Ground-state bootstrap of a double well coupled to two harmonic modes

On the whole of ℝ³, with ħ = 1, H = ½(p_x² + p_y² + p_z²) + V and
  V = (x² − 1)² + 0.5(y − x²/4)² + 0.5(z − x²)².
Bound the ground energy E₀ on both sides.

Bounds, including derived ones, are rounded outwards (lower ones down, upper ones up). Widths, growth factors and percentages come from the printed numbers, and keep two significant digits.

Expanded, V = 1.53125x⁴ − 0.25x²y − x²z − 2x² + 0.5y² + 0.5z² + 1. The ground state is invariant under x → −x. The partial derivatives of V are
  V_x = 6.125x³ − 0.5xy − 2xz − 4x
  V_y = −0.25x² + y
  V_z = −x² + z
Stationarity, ⟨[H, O]⟩ = 0, gives
  O = xp_x: ⟨p_x²⟩ = 6.125⟨x⁴⟩ − 0.5⟨x²y⟩ − 2⟨x²z⟩ − 4⟨x²⟩
  O = yp_y: ⟨p_y²⟩ = −0.25⟨x²y⟩ + ⟨y²⟩
  O = zp_z: ⟨p_z²⟩ = −⟨x²z⟩ + ⟨z²⟩
  O = p_y: −0.25⟨x²⟩ + ⟨y⟩ = 0
  O = p_z: −⟨x²⟩ + ⟨z⟩ = 0
So E₀ = ⟨ε⟩, with ε = 4.59375x⁴ − 0.625x²y − 2.5x²z − 4x² + y² + z² + 1.

Every state has ⟨O†O⟩ ≥ 0, and the ground state also has ⟨O†[H, O]⟩ ≥ 0, as O cannot lower its energy. For O = ∂_x + W, with a polynomial W, these are ⟨P⟩ ≥ 0 and ⟨N⟩ ≥ 0, where
  P = xV_x + W² − W_x, N = ½V_xx − 2WV_x + 0.5|∇W|², and likewise in the other variables.

From below:
  O = ∂_x + 0.5x: P₁ = 6.125x⁴ − 0.5x²y − 2x²z − 3.75x² − 0.5
  O = ∂_y + 0.9y − 0.2x²: P₂ = 0.04x⁴ − 0.61x²y + 1.81y² − 0.9
  O = ∂_z + 0.9z − 0.9x²: P₃ = 0.81x⁴ − 2.62x²z + 1.81z² − 0.9
  ε − 0.5P₁ − 0.5P₂ − 0.5P₃ = 1.10625x⁴ − 0.07x²y − 0.19x²z − 2.125x² + 0.095y² + 0.095z² + 2.15
This equals 1 + vᵀGv, where the positive pivots of G's Gaussian elimination show that it is a sum of squares:
  v = (z, y, x², 1), G = [0.095, 0, −0.095, 0; 0, 0.095, −0.035, 0; −0.095, −0.035, 1.10625, −1.0625; 0, 0, −1.0625, 1.15], pivots ≈ 0.095, 0.095, 1.0, 0.019
Hence E₀ ≥ 1.

From above:
  O = ∂_x + 3x: N₄ = −36.75x⁴ + 3x²y + 12x²z + 33.1875x² − 0.25y − z + 2.5
  O = ∂_y + y: N₅ = 0.5x²y − 2y² + 1
  O = ∂_z + z: N₆ = 2x²z − 2z² + 1
  −ε − 0.126N₄ − 0.503N₅ − 0.503N₆ − 0.031V_y − 0.124V_z = 0.03675x⁴ − 0.0045x²y − 0.018x²z − 0.049875x² + 0.006y² + 0.006z² + 0.0005y + 0.002z − 2.321
This equals −2.36 + vᵀGv:
  v = (z, y, x², 1), G = [0.006, 0, −0.009, 0.001; 0, 0.006, −0.00225, 0.00025; −0.009, −0.00225, 0.03675, −0.0249375; 0.001, 0.00025, −0.0249375, 0.039], pivots ≈ 0.0060, 0.0060, 0.022, 0.015
Hence E₀ ≤ 2.36.

Give weight 1 to x and weight 2 to y, z and each momentum. Both conditions, for all O up to a total weight, and stationarity, for products of two such O, form a semidefinite program in the moments. Its least and greatest ⟨H⟩ bound E₀, and its duals are checked exactly. The width between the bounds is relative to the zero-point energy, E₀ − min V ≈ 2.01.

constraints | free moments | lower | upper | width | seconds
⟨V⟩ with position moments only | 9 | 0 | none | — | 0.01
weight 2, without ⟨O†[H, O]⟩ ≥ 0 | 6 | 1.12 | none | — | 0.01
weight 2 (8 operators) | 6 | 1.12 | 2.33 | 0.60 | 0.03
weight 3 (14 operators) | 15 | 1.973 | 2.25 | 0.14 | 0.04
weight 4 (35 operators) | 31 | 2.00592 | 2.0094 | 0.0017 | 0.2
weight 5 (56 operators) | 69 | 2.0061413 | 2.006166 | 1.2×10⁻⁵ | 1
weight 6 (112 operators) | 107 | 2.00614927 | 2.00614937 | 5.0×10⁻⁸ | 10

Trial states give E₀ ≤ 2.044 (Hartree product) and E₀ ≤ 2.00614998 (24 oscillator states a variable). The bootstrap's upper bound passes the first at weight 4.

With constraints left out at weight 4, each bound's distance from the opposite end of the best interval, [2.00614927, 2.00614937], grows by the factor in brackets:

restriction | lower | upper
momenta appear in no product | 1.956 (×220) | 2.32 (×97)
no product of two momenta | 2.0018 (×19) | 2.059 (×16)
⟨O†O⟩ only without momenta | 1.46 (×2400) | 2.11 (×32)
no O of weight 4 acts on x | 1.975 (×140) | 2.25 (×75)
no O of weight 4 acts on y | 2.00585 (×1.3) | 2.0129 (×2.1)

The same constraints bound other means. The further columns are uncertified.

mean of | certified at weight 4 | a loose optimum at weight 2, without ⟨O†[H, O]⟩ ≥ 0 | Hartree product state
y | [0.12558, 0.12640] | 0.26 | 0.12
z | [0.5023, 0.5056] | 1.06 | 0.48
x² | [0.5023, 0.5056] | 1.056 | 0.48
y² | [0.51896, 0.51920] | 0.57 | 0.51
z² | [0.8034, 0.8072] | 1.62 | 0.73
x²y² | [0.2669, 0.2688] | not fixed | 0.24
yz | [0.07587, 0.07680] | 0.28 | 0.057
x²z² | [0.5032, 0.5088] | not fixed | 0.35
x⁴ | [0.5603, 0.5653] | 1.115 | 0.50

The loose optimum has ⟨x⁴⟩/⟨x²⟩² = 1.00, as if |x| took a single value, while the true ratio is in [2.191, 2.241]. A Gaussian with variances 0.36, 0.5 and 0.5, centred at (0, 0.09, 0.36), gives E₀ ≤ 2.154, above the best upper bound by 7.4% of the zero-point energy. The harmonic approximation min V + ½Σω, with min V ≈ 0 and ω ≈ 0.80, 1, 3.55, gives 2.675, which is provably too high.